Local energies of the spin-½ Ising–Heisenberg distorted diamond chain

Each cell n ∈ ℤ has spins aₙ, bₙ and cₙ of length ½ (ħ = 1), and

H = Σₙ [aᶻₙbᶻₙ + cᶻₙaᶻₙ₊₁ + 0.75 bₙ·cₙ + 0.5 (aₙ·cₙ + bₙ·aₙ₊₁)].

Bound the ground-state energy per cell, e, by Barta's inequality with Jastrow functions.

Bounds are rounded outwards (lower ones down, upper ones and ⟨H⟩ up). Gaps come from the printed bounds.

Turning a₁, b₁, c₂, a₃, b₃, c₄, … by π about z leaves no positive off-diagonal element. The ground state is then nonnegative, so for any ψ > 0, e is an average of the local energy Hψ/ψ per cell over configurations, and at least its minimum. A pattern lists the sites in the order a₁, b₁, c₁, a₂, … and repeats.

For ψ = 1 the local energy is 0.9375 on ↑↑↑, −0.8125 on ↑↑↓, −1.0625 on ↑↓↓, 0.0625 on ↑↑↑↑↑↓ and −0.9375 on ↑↑↓↑↓↓, and a search of all patterns finds nothing lower than −1.0625.

For ψ = Πₙ u^(2 (aᶻₙbᶻₙ + cᶻₙaᶻₙ₊₁)) v^(2 bᶻₙcᶻₙ), lowering bᶻₙ and raising cᶻₙ multiplies ψ by u^(−2aᶻₙ + 2aᶻₙ₊₁); lowering aᶻₙ and raising cᶻₙ, by u^(−2cᶻₙ₋₁ − 2bᶻₙ + 2aᶻₙ₊₁) v^(2bᶻₙ); lowering bᶻₙ and raising aᶻₙ₊₁, by u^(−2aᶻₙ + 2cᶻₙ + 2bᶻₙ₊₁) v^(−2cᶻₙ) (with the values before the move).

pattern | local energy | at u = 24/23, v = 19/13
↑↑↑ | 0.9375 | 0.9375
↑↑↓ | −0.5625 − 0.25uv | −0.9438
↑↓↓ | −0.5625 − 0.5u³v⁻¹ | −0.9512
↑↑↑↑↑↓ | 0.1875 − 0.125u⁻¹v | 0.0124
↑↑↓↑↓↓ | −0.5625 − 0.125(uv⁻¹ + uv + u³v⁻¹) | −0.9396

Each piece of the local energy depends on at most five consecutive spins, so a configuration is a path through overlapping words, and the lowest is a cycle. The table shows a few, including the lowest from a search of them all, the pattern ↑↓↓, so e ≥ −0.9512.

For ψ = Πₙ u^(2 (aᶻₙbᶻₙ + cᶻₙaᶻₙ₊₁)) v^(2 (aᶻₙcᶻₙ + bᶻₙaᶻₙ₊₁)) w^(2 aᶻₙaᶻₙ₊₁) t^(2 bᶻₙcᶻₙ), lowering bᶻₙ and raising cᶻₙ multiplies ψ by u^(−2aᶻₙ + 2aᶻₙ₊₁) v^(2aᶻₙ − 2aᶻₙ₊₁); lowering aᶻₙ and raising cᶻₙ, by u^(−2cᶻₙ₋₁ − 2bᶻₙ + 2aᶻₙ₊₁) v^(−2bᶻₙ₋₁) w^(−2aᶻₙ₋₁ − 2aᶻₙ₊₁) t^(2bᶻₙ); lowering bᶻₙ and raising aᶻₙ₊₁, by u^(−2aᶻₙ + 2cᶻₙ + 2bᶻₙ₊₁) v^(2cᶻₙ₊₁) w^(2aᶻₙ + 2aᶻₙ₊₂) t^(−2cᶻₙ).

pattern | local energy | at u = 3/5, v = 3/5, w = 6/7, t = 1/2
↑↑↑ | 0.9375 | 0.9375
↑↑↓ | −0.5625 − 0.25uv⁻¹w⁻²t | −0.7326
↑↓↓ | −0.5625 − 0.5u³vw⁻²t⁻¹ | −0.7389
↑↑↑↑↑↓ | 0.1875 − 0.125u⁻¹v⁻¹w⁻²t | −0.0488
↑↑↑↓↓↓ | 0.1875 − 0.25u⁻¹v⁻¹w²t⁻¹ | −0.8329
↑↑↓↑↓↓ | −0.5625 − 0.125(uvw⁻²t⁻¹ + uvw⁻²t + u³v⁻¹w⁻²t⁻¹) | −0.8381
↑↑↓↓↓↑ | 0.0625 − 0.5u⁻³vw²t − 0.375u⁻²v² | −0.8227
↑↓↑↓↑↑↓↑↓↑↓↓ | −0.5 − 0.1875u²v⁻² − 0.25u³v⁻¹t⁻¹ | −0.8675

With words of seven spins, the search finds no cycle below the pattern ↑↓↑↓↑↑↓↑↓↑↓↓, so e ≥ −0.8675.

A matrix-product state of bond dimension 32 gives e ≤ −0.79609. Each row below optimizes one factor for every product of z components of its type and of even degree. Distances count places in the order above. The factors printed above were simplified, so a row of the same type can do better. A gap is the distance to −0.79609 as a fraction of |e| ≈ 0.79609.

products | factors | e ≥ | gap | some lowest patterns | ⟨H⟩ in ψ | time
pairs, distance ≤ 1 | 3 | −0.951 | 19% | ↑↓↓, ↓↑↑, ↑↑↓↓↑↑↓↓↑↑↓↓ | −0.258 | 0.01 s
pairs, distance ≤ 2 | 6 | −0.869 | 9.2% | ↑↑↑↓↓↓, ↑↑↓↓↑↓, ↑↓↓↓↑↑ | −0.734 | 0.02 s
pairs, distance ≤ 3 | 9 | −0.840 | 5.5% | ↑↑↑↓↓↓, ↑↑↓↓↓↑, ↑↓↓↓↑↑ | −0.742 | 0.03 s
pairs, distance ≤ 4 | 12 | −0.833 | 4.6% | ↑↑↑↓↓↓, ↑↑↓↓↓↑, ↑↓↑↓↑↓ | −0.759 | 0.1 s
pairs, distance ≤ 5 | 15 | −0.827 | 3.9% | ↑↑↓↓↓↑, ↑↓↑↓↑↓, ↑↑↓↑↓↑↑↓↓ | −0.773 | 0.4 s
degree ≤ 4, distance ≤ 3 | 12 | −0.838 | 5.3% | ↑↑↑↓↓↓, ↑↑↓↓↓↑, ↑↓↓↓↑↑ | −0.745 | 0.1 s
degree ≤ 4, distance ≤ 4 | 24 | −0.826 | 3.8% | ↑↑↑↓↓↓, ↑↓↑↓↑↓, ↑↓↓↓↑↑ | −0.738 | 0.6 s

So local energies and that state give −0.826 ≤ e ≤ −0.79609. The lower bound comes from the optimized factors of the row “degree ≤ 4, distance ≤ 4”, by a separate certificate that is not printed. For comparison, locally translation-invariant density matrices on nine spins give e ≥ −0.8058 (0.7 s), a gap of 0.00971, which is 3.1 times narrower than the 0.02991 of local energies. Altogether, with those density matrices, −0.8058 ≤ e ≤ −0.79609.